Nine impenetrable particles of unequal masses

Point particles of masses 4, 1, 6, 1, 1, 1, 6, 6 and 6 keep that order in a hard box of length 1. H = −Σ(1/mᵢ)∂ᵢ², and ψ vanishes at every contact, so this is a billiard in a 9-simplex. Bound its ground energy E, in units of π².

Bounds are rounded outwards (lower ones down, upper ones up). Percentages come from the printed bounds.

Equal masses m are free fermions with E = 285/m, and adding mass lowers E, so 95/2 ≤ E ≤ 285.

Let s₀, …, s₉ be the gaps. Their product φ is positive, and its local energy Hφ/φ, whose minimum is a lower bound (Barta), is 1/(2s₀s₁) + 2/(s₁s₂) + 1/(3s₂s₃) + 2/(s₃s₄) + 2/(s₄s₅) + 2/(s₅s₆) + 1/(3s₆s₇) + 1/(3s₇s₈) + 1/(3s₈s₉). Apply AM–GM with the weights (4, 8, 2, 8, 6, 7, 3, 3, 5)/46. The resulting monomial is least at s = (4, 12, 10, 10, 14, 13, 10, 6, 8, 5)/92, so π²E ≥ 8×46³/(4⁴·5⁵·6¹²·7⁷·8²⁴·10³⁰·12¹⁴·13¹³·14¹⁴·16⁴·18⁶·30⁵)^(1/46), or E ≥ 78.11.

Dropping the kinetic energy of every (k + 1)-th particle turns it into a wall that may stand anywhere. A block between walls costs e/length², and by Hölder the blocks together cost at least (Σ∛e)³. Unequal blocks are triangles and tetrahedra, certified by finite elements. Their e and all cube roots are rounded down.

k | frozen particles | blocks' masses and e | cost
1 | 1, 3, 5, 7, 9 | (1) 1; (1) 1; (1) 1; (6) 1/6 | (1 + 1 + 1 + 0.550)³ ≥ 44.73
1 | 2, 4, 6, 8 | (4) 1/4; (6) 1/6; (1) 1; (6) 1/6; (6) 1/6 | (0.629 + 0.550 + 1 + 0.550 + 0.550)³ ≥ 35.25
2 | 1, 4, 7 | (1, 6) 2.475; (1, 1) 5; (6, 6) 5/6 | (1.352 + 1.709 + 0.941)³ ≥ 64.09
2 | 2, 5, 8 | (4) 1/4; (6, 1) 2.475; (1, 6) 2.475; (6) 1/6 | (0.629 + 1.352 + 1.352 + 0.550)³ ≥ 58.54
2 | 3, 6, 9 | (4, 1) 2.812; (1, 1) 5; (6, 6) 5/6 | (1.411 + 1.709 + 0.941)³ ≥ 66.97
3 | 1, 5, 9 | (1, 6, 1) 9.806; (1, 6, 6) 5.220 | (2.140 + 1.734)³ ≥ 58.14
3 | 2, 6 | (4) 1/4; (6, 1, 1) 8.718; (6, 6, 6) 7/3 | (0.629 + 2.058 + 1.326)³ ≥ 64.62
3 | 3, 7 | (4, 1) 2.812; (1, 1, 1) 14; (6, 6) 5/6 | (1.411 + 2.410 + 0.941)³ ≥ 107.9
3 | 4, 8 | (4, 1, 6) 5.466; (1, 1, 6) 8.718; (6) 1/6 | (1.761 + 2.058 + 0.550)³ ≥ 83.39

Each particle moves in k of its k + 1 rows, so E ≥ 44.73 + 35.25 ≥ 79.98, E ≥ (64.09 + 58.54 + 66.97)/2 ≥ 94.80 and E ≥ (58.14 + 64.62 + 107.9 + 83.39)/3 ≥ 104.6. From above, try Πsᵃ, with a power a for each gap.

gap | adjacent Σ1/m | a | Σ(1/m)/(2a − 1) | mean s
s₀ | 1/4 | 1 | 1/4 | 3/37 = 0.081
s₁ | 1/4 + 1 = 5/4 | 3/2 | 5/8 | 4/37 = 0.108
s₂ | 1 + 1/6 = 7/6 | 3/2 | 7/12 | 4/37 = 0.108
s₃ | 1/6 + 1 = 7/6 | 3/2 | 7/12 | 4/37 = 0.108
s₄ | 1 + 1 = 2 | 7/4 | 4/5 | 4.5/37 = 0.122
s₅ | 1 + 1 = 2 | 7/4 | 4/5 | 4.5/37 = 0.122
s₆ | 1 + 1/6 = 7/6 | 3/2 | 7/12 | 4/37 = 0.108
s₇ | 1/6 + 1/6 = 1/3 | 1 | 1/3 | 3/37 = 0.081
s₈ | 1/6 + 1/6 = 1/3 | 1 | 1/3 | 3/37 = 0.081
s₉ | 1/6 | 1 | 1/6 | 3/37 = 0.081

With Σ(2a + 1) = 37 and the fourth column's sum, Dirichlet's integral gives π²E ≤ 36×35×(607/120)/4. A polynomial factor improves on it:

degree | terms | E ≤ | excess over 107.9 | time
0 | 1 | 161.5 | 50% | 10 ms
1 | 10 | 155.1 | 44% | 8 ms
2 | 55 | 144.5 | 34% | 20 ms
3 | 220 | 139.2 | 29% | 0.2 s

So 107.9 ≤ E ≤ 139.2, where the lower bound is the cost of freezing particles 3 and 7, since each row is a bound by itself. The last trial state has the mean gaps (0.070, 0.112, 0.110, 0.112, 0.134, 0.134, 0.112, 0.076, 0.076, 0.064).